Temple and Lehmann bounds for a power plus a logarithm in the s wave

In the continuum in three dimensions, H = −∇² + V(r) (ħ = 1, mass ½), with V(r) = r² − 4 ln r. Bound the lowest level E with ℓ = 0, using N-term polynomials in r times r e^(−r) or in r² times r e^(−0.25r²) as reduced radial functions. Errors are relative to the kinetic energy.

Bounds are rounded outwards (lower ones down, upper ones up), and Temple's parameter ρ is rounded down. Errors and the gap come from the printed numbers.

Temple's bound, E ≥ ⟨H⟩ − σ²/(ρ − ⟨H⟩) with σ² = ⟨H²⟩ − ⟨H⟩², follows from (H − E)(H − ρ) ≥ 0. It needs a ρ above ⟨H⟩ and no higher than the rest of this sector's spectrum. Interval arithmetic shows V ≥ −1.082 + 0.571536r². That harmonic potential, a constant plus b²r² with b = 0.756, adds b(4n + 3) to that constant for n nodes. It therefore has its second level at −1.082 + 0.756·7 ≈ 4.210, so take ρ = 4.21. For reference, node counting gives 2.14873 < E < 2.14874, with a kinetic energy near 0.880. The tables give the N-term Ritz upper bound, that state's variance and Temple bound, and Lehmann's lower bound. Brackets give errors from the middle of the node count's interval.

For u = r e^(−r), Hu/u = 2/r − 1 + r² − 4 ln r. ⟨1/r⟩ = 1, ⟨r²⟩ = 3 and ⟨ln r⟩ ≈ 0.229637, so ⟨H⟩ ≈ 3.08145. The square is 4/r² − 4/r + 1 + 4r − 2r² + r⁴ + 16 ln²(r) − 16 ln(r)/r + 8 ln r − 8r² ln r, so ⟨H²⟩ ≈ 8.0000 − 4.0000 + 1.0000 + 6.0000 − 6.0000 + 22.5000 + 7.1627 + 4.3258 + 1.8371 − 19.5113 ≈ 21.314 and σ² ≈ 11.819. Temple subtracts 11.819/1.1285 ≈ 10.473.
With u normalized and ru added, the matrices of 1, H and H² are S ≈ [[1, 1.5], [1.5, 3]], H ≈ [[3.08145, 4.62218], [4.62218, 13.7444]] and G ≈ [[21.3143, 28.9714], [28.9714, 147.176]]. From the unrounded entries, Ritz's equation is λ² − 12.1629λ + 27.9841 ≈ 0. Lehmann's bound, the best Temple bound in the span, is the root below ρ of det(G − ρH − λ(H − ρS)), here λ² − 14.3803λ − 158.736 ≈ 0.
N | Ritz | its σ² | its Temple bound | Lehmann
1 | 3.082 (106%) | 11.82 | −7.40 (1090%) | −7.40 (1090%)
2 | 3.082 (106%) | 11.82 | −7.40 (1090%) | −7.32 (1080%)
3 | 2.509 (41%) | 6.464 | −1.30 (392%) | 0.04 (240%)
4 | 2.286 (16%) | 4.72 | −0.17 (263%) | 1.309 (95%)
6 | 2.240 (10%) | 3.50 | 0.46 (192%) | 1.575 (65%)
8 | 2.164 (1.7%) | 1.085 | 1.633 (59%) | 2.029 (14%)
At N = 8 (90 ms), the Ritz state's innermost 1% of probability carries 58% of σ², and its outermost 1% carries 33%.

For u = r e^(−0.25r²), Hu/u = 1.5 + 0.75r² − 4 ln r. ⟨r²⟩ = 3 and ⟨ln r⟩ ≈ 0.3648186, so ⟨H⟩ ≈ 2.29073. The square is 2.25 + 2.25r² + 0.5625r⁴ + 16 ln²(r) − 12 ln r − 6r² ln r, so ⟨H²⟩ ≈ 2.25000 + 6.75000 + 8.43750 + 5.86869 − 4.37782 − 12.56673 ≈ 6.3616 and σ² ≈ 1.114. Temple subtracts 1.114/1.919 ≈ 0.5805.
Adding r²u gives S ≈ [[1, 3], [3, 15]], H ≈ [[2.29073, 7.37218], [7.37218, 59.3609]] and G ≈ [[6.36163, 23.8756], [23.8756, 322.461]]. From the unrounded entries, Ritz's equation is λ² − 8.2481180λ + 13.605085 ≈ 0. Lehmann's is λ² − 9.92100λ + 14.2065 ≈ 0.
N | Ritz | its σ² | its Temple bound | Lehmann
1 | 2.291 (16%) | 1.114 | 1.710 (50%) | 1.710 (50%)
2 | 2.279398 (15%) | 1.051040 | 1.734 (47%) | 1.735 (47%)
3 | 2.2225 (8.4%) | 0.7642 | 1.837 (35%) | 1.883 (30%)
4 | 2.1755 (3.0%) | 0.3673 | 1.994 (18%) | 2.042 (12%)
6 | 2.1524 (0.42%) | 0.0803 | 2.113 (4.1%) | 2.122 (3.0%)
8 | 2.1499 (0.13%) | 0.0363 | 2.132 (1.9%) | 2.134 (1.7%)
At N = 8 (0.7 s), the Ritz state's innermost 1% of probability carries 64% of σ², and its outermost 1% carries 15%. The node count's ρ = 5.29 would take Lehmann's bound to 2.1471 (0.19%).

With ρ = 4.21, the tables give at best 2.134 ≤ E ≤ 2.1499, a gap of 1.8%.